Temple's inequality by Wick ordering in two dimensions

(a) A particle in two dimensions has H = −∇² + V with V = x⁴ + x²y²/5 + y² (ħ²/2m = 1). E₀ is its lowest energy. Enclose E₀ from the mean and variance of H in a Gaussian.
(b) As in (a), with V = x⁴ + x²y²/5 + 4y².

Bounds are rounded outwards (lower ones down, upper ones up), and energy variances are rounded up. Gaps and percentages come from the rounded numbers as printed.

(a) The ground state is unchanged by every reversal of coordinates that keeps V; let E₁ be the next such level. With V₀ = x² + y²,
  V − V₀ = (x² − 1/2)² + x²y²/5 − 1/4
V₀'s first such excited state is the one that grows as x² times its Gaussian, at 1 + 1 + 2 + 2 = 6, so E₁ ≥ 6 − 1/4 = 23/4 = ρ. If E₁ ≥ ρ, then (H − E₀)(H − ρ) ≥ 0, so a state of mean energy η < ρ and variance σ² gives Temple's bounds η − σ²/(ρ − η) ≤ E₀ ≤ η.

If a Gaussian φ² gives x the variance α, the Wick powers :x²: = x² − α, :x³: = x³ − 3αx and :x⁴: = x⁴ − 6αx² + 3α² are orthogonal, with ⟨(:xⁿ:)²⟩ = n!αⁿ. Mixed powers are their products. In them, the constant term of Hφ/φ is η and the rest gives σ².

Take φ = e^(−x² − y²/2), with variances (1/4, 1/2). Then
  Hφ/φ = x⁴ + x²y²/5 − 4x² + 3
    = :x⁴: + (1/5):x²y²: − (12/5):x²: + (1/20):y²: + 177/80
  σ² = (3/32) + (1/5)²(1/16) + (12/5)²(1/8) + (1/20)²(1/2) ≤ 0.818
with 88% of that from :x²:. So η = 177/80 and E₀ ≥ 177/80 − 0.818/(23/4 − 177/80) > 1.981.

Take φ = e^(−3x²/4 − y²/2), with variances (1/3, 1/2). Then
  Hφ/φ = x⁴ + x²y²/5 − 9x²/4 + 5/2
    = :x⁴: + (1/5):x²y²: − (3/20):x²: + (1/15):y²: + 127/60
  σ² = (8/27) + (1/5)²(1/9) + (3/20)²(2/9) + (1/15)²(1/2) ≤ 0.308
with 96% of that from :x⁴:. So η = 127/60 and E₀ ≥ 127/60 − 0.308/(23/4 − 127/60) = 66443/32700 > 2.031.

So 2.031 ≤ E₀ ≤ 2.117, a gap of 4.1% of the zero-point energy. Numerically (uncertified) E₀ ≈ 2.0952. On the same scale the lower bounds 1.981 and 2.031 miss it by 5.5% and 3.1%, and the upper bounds 2.213 and 2.117 by 5.6% and 1.0%.

(b) With V₀ = 4x² + 4y²,
  V − V₀ = (x² − 2)² + x²y²/5 − 4
V₀'s first such excited state is the one that grows as x² times its Gaussian, at 2 + 2 + 4 + 4 = 12, so E₁ ≥ 12 − 4 = 8 = ρ.

Take φ = e^(−x² − y²), with variances (1/4, 1/4). Then
  Hφ/φ = x⁴ + x²y²/5 − 4x² + 4
    = :x⁴: + (1/5):x²y²: − (49/20):x²: + (1/20):y²: + 16/5
  σ² = (3/32) + (1/5)²(1/64) + (49/20)²(1/8) + (1/20)²(1/8) ≤ 0.845
with 89% of that from :x²:. So η = 16/5 and E₀ ≥ 16/5 − 0.845/(8 − 16/5) = 2903/960 > 3.023.

Take φ = e^(−3x²/4 − y²), with variances (1/3, 1/4). Then
  Hφ/φ = x⁴ + x²y²/5 − 9x²/4 + 7/2
    = :x⁴: + (1/5):x²y²: − (1/5):x²: + (1/15):y²: + 31/10
  σ² = (8/27) + (1/5)²(1/36) + (1/5)²(2/9) + (1/15)²(1/8) ≤ 0.307
with 97% of that from :x⁴:. So η = 31/10 and E₀ ≥ 31/10 − 0.307/(8 − 31/10) = 14883/4900 > 3.037.

So 3.037 ≤ E₀ ≤ 3.100, a gap of 2.0% of the zero-point energy. Numerically (uncertified) E₀ ≈ 3.0782. On the same scale the lower bounds 3.023 and 3.037 miss it by 1.8% and 1.3%, and the upper bounds 3.200 and 3.100 by 4.0% and 0.71%.